Josephson array at offset charge 1/5 on the diamond lattice: moment bootstrap

On the infinite diamond lattice, each site has a phase θ and an integer charge n = −i∂/∂θ. A site has 4 neighbours. With ν = n − 1/5 and θ_ij = θ_i − θ_j,
H = ½ Σ ν_i² − 0.2 Σ_⟨ij⟩ cos θ_ij.
Bound the ground-state energy per site, e.

Bounds and proved ranges are rounded outwards (lower ends down, upper ends up). Gaps come from the rounded bounds.

A first lower bound is an uncertainty relation. Let C + iS = 0.2 Σ_j exp i(θ − θ_j) around a site, so that C² + S² ≤ 0.64. For A = ν − i(0.6)S, A†A ≥ 0 reads ν² ≥ 0.6C − 0.36S². A site's energy is at least ½ν² − ½C ≥ 0.18C² − 0.2C − 0.1152, so e ≥ −0.171. Using instead ν² ≥ 0.04 and C ≤ 0.8 gives −0.38.

Trial states give the upper bounds −0.0279 from a mean-field product with ⟨n⟩ = 0.16 and |⟨exp iθ⟩| = 0.63; −0.0324 from a product of clusters of 4 sites.

The bootstrap works with the moments of a large periodic lattice's ground state, which stays a ground state when averaged over the space group, complex conjugation and the global phase. Let 1 be a neighbour of site 0, with a prime for another such neighbour, and average over the choices. Products are Weyl-ordered. Then
e = ½⟨ν²⟩ − 0.4⟨cos(θ₀ − θ₁)⟩.
Minimizing this under constraints that the ground state obeys gives a lower bound. For any operators O, the matrix ⟨O†O′⟩ is positive (positivity), and ⟨[H, O]⟩ = 0 (stationarity). As no O can lower the energy, the matrix G(O, O′) = ½⟨O†[H, O′] + O′†[H, O]⟩ is positive too (stability). For example,
⟨[H, ν₀ exp i(θ₀ − θ₁)]⟩ = −0.1 − 0.3⟨cos(θ₁ − θ₁′)⟩ − ⟨ν₀ν₁ cos(θ₀ − θ₁)⟩ + ⟨ν₀² cos(θ₀ − θ₁)⟩ + 0.1⟨cos(2θ₀ − 2θ₁)⟩ + 0.3⟨cos(2θ₀ − θ₁ − θ₁′)⟩ = 0
G(exp(iθ), exp(iθ)) = 1/2 + ⟨ν⟩
G(exp(−iθ), exp(−iθ)) = 1/2 − ⟨ν⟩
G(exp i(θ₀ − θ₁), exp i(θ₀ − θ₁)) = 1

The first rung is positivity for the operators 1, ν₀, and ν_j and exp ±iθ_0j for the 4 neighbours j of site 0. Later rungs add stationarity and stability, which grow with the moments in use, and these groups of operators (not counting any that the first rung has):
phases (17 operators): exp iθ within two steps
far (36 operators): ν and exp iθ_ij on bonds with an end within one step
two-step (36 operators): exp iθ_ik for two-step paths ijk that contain site 0
doubles (44 operators): exp 2iθ_ij on bonds at site 0, and exp ±i(θ_ji + θ_jk) for paths ijk that contain site 0
kicks (52 operators): exp iθ_i times 1, ν_i, ν_j or exp iθ_ij, and adjoints, on the same bonds
currents (16 operators): ν_i exp ±iθ_ij there
integers: ⟨O†N(N − 1)O′⟩ is positive for phase factors O, as N = n₀ or n₀ + n_j is a whole number
Each dual certificate is checked in interval arithmetic. Its residual is controlled by a priori bounds from ⟨ν²⟩ ≤ 0.85, which holds because e is at most the energy of n = 0.

Each row keeps the earlier constraints. Where there was a choice, the first column shows the gap that each candidate would leave, and the best was taken. Gaps to −0.0324 are relative to the best trial state's gain over the state n = 0, which is 0.02 + 0.0324 = 0.0524.
gap if added | added | moments | largest matrix | e ≥ | gap | seconds (other candidates excluded)
– | first rung | 10 | 14 | −0.1339 | 194% | 0.01
phases 194%, far 177%, two-step 151%, doubles 131%, kicks 107%, currents 107%, integers 191%, stationarity 194%, stability 194% | kicks | 29 | 26 | −0.0884 | 107% | 0.03
phases 107%, far 106%, two-step 103%, doubles 107%, currents 107%, integers 93%, stationarity 104%, stability 107% | integers | 44 | 26 | −0.0811 | 93% | 0.05
phases 93%, far 91%, two-step 89%, doubles 93%, currents 90%, stationarity 91%, stability 93% | two-step | 111 | 50 | −0.0790 | 89% | 0.1
phases 86%, far 85%, doubles 87%, currents 72%, stationarity 87%, stability 89% | currents | 120 | 66 | −0.0700 | 72% | 0.1
phases 72%, far 66%, doubles 67%, stationarity 69%, stability 72% | far | 173 | 102 | −0.0670 | 66% | 0.2
phases 66%, doubles 61%, stationarity 61%, stability 66% | stationarity | 173 | 102 | −0.0645 | 61% | 0.2
phases 61%, doubles 58%, stability 61% | doubles | 267 | 146 | −0.0627 | 58% | 0.5
phases 58%, stability 58% | phases | 267 | 146 | −0.0627 | 58% | 0.5
– | stability | 291 | 146 | −0.0627 | 58% | 0.8
The last rung has 19 stationarity equations. Its gap is 77% without currents, 71% without integers, 65% without far, 64% without two-step, 61% without stationarity, 61% without doubles and still 58% without any one of stability, phases or kicks.

Some optimal moments of the first and last rungs follow. They are uncertified, and quantities at an optimum use their unrounded values. Extremizing a moment on the last rung, with the energy held below the best trial state's, proves a range for it. A dash marks a first-rung moment that isn't in e.
moment | first rung | last rung | proved range
⟨ν⟩ | – | −0.07 | −0.23 to 0.18
⟨ν²⟩ | 0.15 | 0.24 | 0.11 to 0.38
⟨cos(θ₀ − θ₁)⟩ | 0.52 | 0.45 | 0.23 to 0.55
⟨ν₀ν₁⟩ | – | −0.04 | −0.13 to 0.05
⟨cos(2θ₀ − 2θ₁)⟩ | – | 0.04 | −0.05 to 0.11
The bounds leave open whether the mean charge ⟨n⟩ = ⟨ν⟩ + 1/5 is exactly 0. In all, −0.0627 ≤ e ≤ −0.0324. Fitted to the last rung's moments, the operator A ≈ ν₀ + 0.071 − 0.25i Σ_j sin θ_0j + 0.036i Σ_j sin 2θ_0j has ⟨A†A⟩ = 0.012 before rounding, against 0.24 for its first term alone, so its square is a nearly tight constraint.

With kicks, integers, two-step, currents and far added, at other Josephson couplings:
factor | e ≥ | trial state's e | ⟨ν⟩
1/4 | 0.01714 | 0.01753 | −0.2018 to −0.1956
1/2 | 0.0045 | 0.0104 | −0.23 to −0.08
2 | −0.287 | −0.240 | −0.31 to 0.29
4 | −0.832 | −0.781 | −0.32 to 0.32